Glauber dynamics of the Ising ferromagnet in a field on the dice lattice

Every site of the dice lattice (each hub site has 6 neighbours; each rim site has 3 neighbours) has a spin + or −. A configuration's weight has a factor 2 per bond with equal spins and 2 per +. At rate 1 each site is redrawn given the rest. Bound the generator's least nonzero decay rate Δ, for all large periodic systems whose sides are multiples of 6 cells.

All bounds and ranges are rounded outwards (lower limits down, upper ones up).

Dobrushin's bound. A one-site difference between two coupled copies heals at rate 1. It spreads to a neighbour no faster than its influence, the total variation by which it changes that neighbour's law. So Δ ≥ 1 − Σ influence. Throughout, outside neighbours are treated as independent, even if shared or adjacent, which only adds cases. A site's law, as one neighbour (the partner) changes, with one row for each value of its odds:
other neighbours | odds +:− without the partner | P(+) if the partner is +, − | influence
hub site:
+++++ | 64:1 | 128/129, 32/33 | 32/1419
++++− | 16:1 | 32/33, 8/9 | 8/99
+++−− | 4:1 | 8/9, 2/3 | 2/9
++−−− | 1:1 | 2/3, 1/3 | 1/3
+−−−− | 1:4 | 1/3, 1/9 | 2/9
−−−−− | 1:16 | 1/9, 1/33 | 8/99
rim site:
++ | 8:1 | 16/17, 4/5 | 12/85
+− | 2:1 | 4/5, 1/2 | 3/10
−− | 1:2 | 1/2, 1/5 | 3/10
Here weighting hub and rim sites 4:3 multiplies each term by the neighbour's weight over the site's, and 1 − max((9/2)·0.3, 4·1/3) is −7/20, so it fails.

Pairs. Minus the generator is a sum H of projectors hₓ = 1 − (conditional average over site x), which commute unless adjacent, so H² ≥ H + Σ{h,h′} over bonds. Also {h,h′} ≥ −c(th + h′/t) for any t > 0, with c the two sites' maximal correlation given the rest. The largest distinct values:
their odds without each other | joint weights | c²
16:1, 8:1 | [[128,8], [4,1]] | 96²/(136·5·132·9) = 32/2805
16:1, 2:1 | [[32,8], [1,1]] | 24²/(40·2·33·9) = 4/165
4:1, 8:1 | [[32,2], [4,1]] | 24²/(34·5·36·3) = 8/255
4:1, 2:1 | [[8,2], [1,1]] | 6²/(10·2·9·3) = 1/15
1:1, 8:1 | [[16,1], [8,2]] | 24²/(17·10·24·3) = 4/85
1:1, 2:1 | [[4,1], [2,2]] | 6²/(5·4·6·3) = 1/10
So c ≤ 0.3163. Then weighting hub and rim sites 7:5 multiplies each term by the neighbour's weight over the site's, and 1 − max((30/7)·0.3163, (21/5)·0.3163) is about −0.36, so it fails.

Clusters. A semidefinite program shares the products in H² among the bonds and the connected sets of k sites, so that each set's Σb{h,h′} + Σah is ≥ 0 for every boundary. Then Δ ≥ 1 − Σa, summed over the sets that contain a site.
k | shapes | boundary cases | Δ ≥ (each a constant) | Δ ≥ (each a depends on the neighbours) | unknowns in the latter | seconds
2 | 1 | 18 | fails (≈ −0.34) | fails (≈ −0.14) | 18 | 0.02
3 | 2 | 90 | fails (≈ −0.25) | fails (≈ −0.085) | 61 | 0.1
4 | 4 | 339 | fails (≈ −0.22) | fails (≈ −0.023) | 136 | 2

Upper bound. Δ ≤ ⟨H²⟩/⟨H⟩ for any test function. Take Σεₓuₓ, with u = 1, −1 on +, − and ε of one sign, of size 2:1 on hub and rim sites. With dₓ = hₓuₓ, the ratio is 1 + 2Σ_bonds Re(ε*ε′)⟨dd′⟩/Σ_sites |ε|²⟨d²⟩. Each average lies between its extremes over all boundary conditions of a surrounding patch:
patch | ⟨d²⟩ hub | ⟨d²⟩ rim | ⟨dd′⟩ | Δ ≤
9 sites (0.03 s) | 0.075 to 0.582 | 0.239 to 0.781 | −0.174 to −0.011 | 0.933
14 sites (0.04 s) | 0.078 to 0.52 | 0.245 to 0.677 | −0.151 to −0.011 | 0.924
20 sites (0.8 s) | 0.079 to 0.345 | 0.248 to 0.502 | −0.0993 to −0.012 | 0.880
Per cell, the last is 1 + (−24·0.012)/(4·0.345 + 2·0.502). So Δ ≤ 0.880, and none of these lower bounds is positive.